A one-dimensional cluster A₂BC with contact forces

The real line holds two bosons A of mass 5, one particle B of mass 1 and one particle C of mass 5. H = Σpᵢ²/2mᵢ + Σgᵢⱼδ(xᵢ − xⱼ) over six pairs (ħ = 1), where g(AA) = −2, g(AB) = −3, g(AC) = 0 and g(BC) = −4. Is A₂BC stable, and where is the bottom E of its spectrum?

Decimal bounds, including those on the margin of stability, are rounded outwards (lower ones down, upper ones up). Percentages come from the printed bounds.

A pair of reduced mass μ has the cusp exp(−κ|x|), with κ = −μg: κ(AA) = 2 × 5/2 = 5, κ(AB) = 3 × 5/6 = 5/2, κ(AC) = 0 × 5/2 = 0 and κ(BC) = 4 × 5/6 = 10/3. So A₂ is bound at −½ × 5 × 2 = −5, AB is bound at −½ × 5/2 × 3 = −15/4 and BC is bound at −½ × 10/3 × 4 = −20/3.

Hall–Post: the internal kinetic energy is the sum of the pairs' relative ones with weights (mᵢ + mⱼ)/16, and each weight divides that pair's energy. That gives E ≥ −5/(5/8) − 2 × (15/4)/(3/8) − (20/3)/(3/8) = −412/9 ≥ −45.7778.

Barta: E is at least the least Hψ/ψ of any positive ψ. The product ψ of the six cusps cancels every δ, and decays in each gap at the rate a = Σκ of the pairs spanning it. With vᵢ = −∂ᵢ ln ψ/mᵢ, the six orderings up to reflection have
ordering | a | v | Hψ/ψ = −Σ½mv² | probability
AABC | 15/2, 5, 10/3 | −3/2, 1/2, 5/3, 2/3 | −45/8 − 5/8 − 25/18 − 10/9 = −35/4 | 3/8
AACB | 15/2, 5, 25/3 | −3/2, 1/2, −2/3, 25/3 | −45/8 − 5/8 − 10/9 − 625/18 = −505/12 | 3/20
ABAC | 15/2, 65/6, 10/3 | −3/2, −10/3, 3/2, 2/3 | −45/8 − 50/9 − 45/8 − 10/9 = −215/12 | 9/52
ABCA | 15/2, 65/6, 15/2 | −3/2, −10/3, 2/3, 3/2 | −45/8 − 50/9 − 10/9 − 45/8 = −215/12 | 1/13
ACAB | 15/2, 65/6, 25/3 | −3/2, −2/3, 1/2, 25/3 | −45/8 − 10/9 − 5/8 − 625/18 = −505/12 | 9/130
BAAC | 25/3, 65/6, 10/3 | −25/3, −1/2, 3/2, 2/3 | −625/18 − 5/8 − 45/8 − 10/9 = −505/12 | 81/520
The least value, in AACB, ACAB and BAAC, proves E ≥ −505/12 ≥ −42.0834. The probabilities go as 1/Πa, and averaging gives E ≤ −565/24 ≤ −23.5416.

The v need not be a gradient. Squaring ∂ᵢ + mᵢvᵢ proves E ≥ −max Σ½mv² whenever the separation speeds of two neighbours, before and after their exchange, add up to at least −2g: 4 for AA, 6 for AB, 0 for AC and 8 for BC. The optimum rounds to this, with v reversed and negated in mirror images.
ordering | v | Σ½mv²
AABC | −2.33, −0.33, 1.45, 2.36 | 28.81975
AACB | −1.47, 0.53, −0.4, 6.69 | 28.88255
ABAC | −2.43, −2.42, 1.8, 1.1 | 28.81545
ABCA | −2.33, −2.9, 1.1, 1.8 | 28.90225
ACAB | −1.21, −0.56, 0.37, 6.94 | 28.8683
BAAC | −6.66, −0.67, 1.33, 0.68 | 28.8783
In AACB, for instance, AA has 2 × 2 = 4, AC has −0.93 + 0.93 = 0 with ACAB and CB has 7.09 + 0.91 = 8 with AABC. Hence E ≥ −28.90225.

For an upper bound, let the rate in a gap depend freely on the two groups that it separates: a = 9.2 for A–ABC, 7.1 for B–A₂C, 6.4 for C–A₂B, 7.9 for A₂–BC and 12 for AB–AC.
ordering | probability | v | Σ½mv² | contacts Σga
AABC | 0.2240 | −1.84, 0.26, 1.5, 1.28 | 13.85 | −18.4 − 23.7 − 25.6 = −67.7
AACB | 0.2019 | −1.84, 0.26, 0.16, 7.1 | 33.90 | −18.4 − 28.4 = −46.8
ABAC | 0.1475 | −1.84, −2.8, 1.12, 1.28 | 19.62 | −27.6 − 36 = −63.6
ABCA | 0.1026 | −1.84, −2.8, 0.56, 1.84 | 21.63 | −27.6 − 48 = −75.6
ACAB | 0.1329 | −1.84, −0.56, 0.98, 7.1 | 36.85 | −21.3
BAAC | 0.1911 | −7.1, −0.98, 1.12, 1.28 | 34.84 | −21.3 − 24 = −45.3
The unrounded entries give E ≤ −26.6204, and sums of 3, 8 and 24 such functions, with identical particles told apart and then symmetrized, give −26.9524, −27.1174 and −27.1921 (1.3 s).

Against E ≤ −27.1921, relative gaps are 68% for Hall–Post, 55% for Barta and 6.1% for the unrounded v, whose bound is −28.8630 (20 ms). Uncertified, the optimum's multipliers (and the trial state) give probability 0.258 (0.211) to AACB, 0.243 (0.204) to BAAC and 0.146 (0.199) to AABC, the trial state's three likeliest orderings, while ⟨δ⟩ is 6.03 (6.19) for AA, 4.51 (4.17) for AB, 2.77 (3.55) for AC and 4.65 (4.26) for BC.

The same bound on the fragments gives thresholds of at least −17.0672 for C + A₂B, at least −13.2517 for A + ABC, −35/3 for A₂ + BC, at least −5.0001 for B + A₂C and −15/4 for AB + AC. So A₂BC is stable, by at least 10.1249, or about 37% of |E|.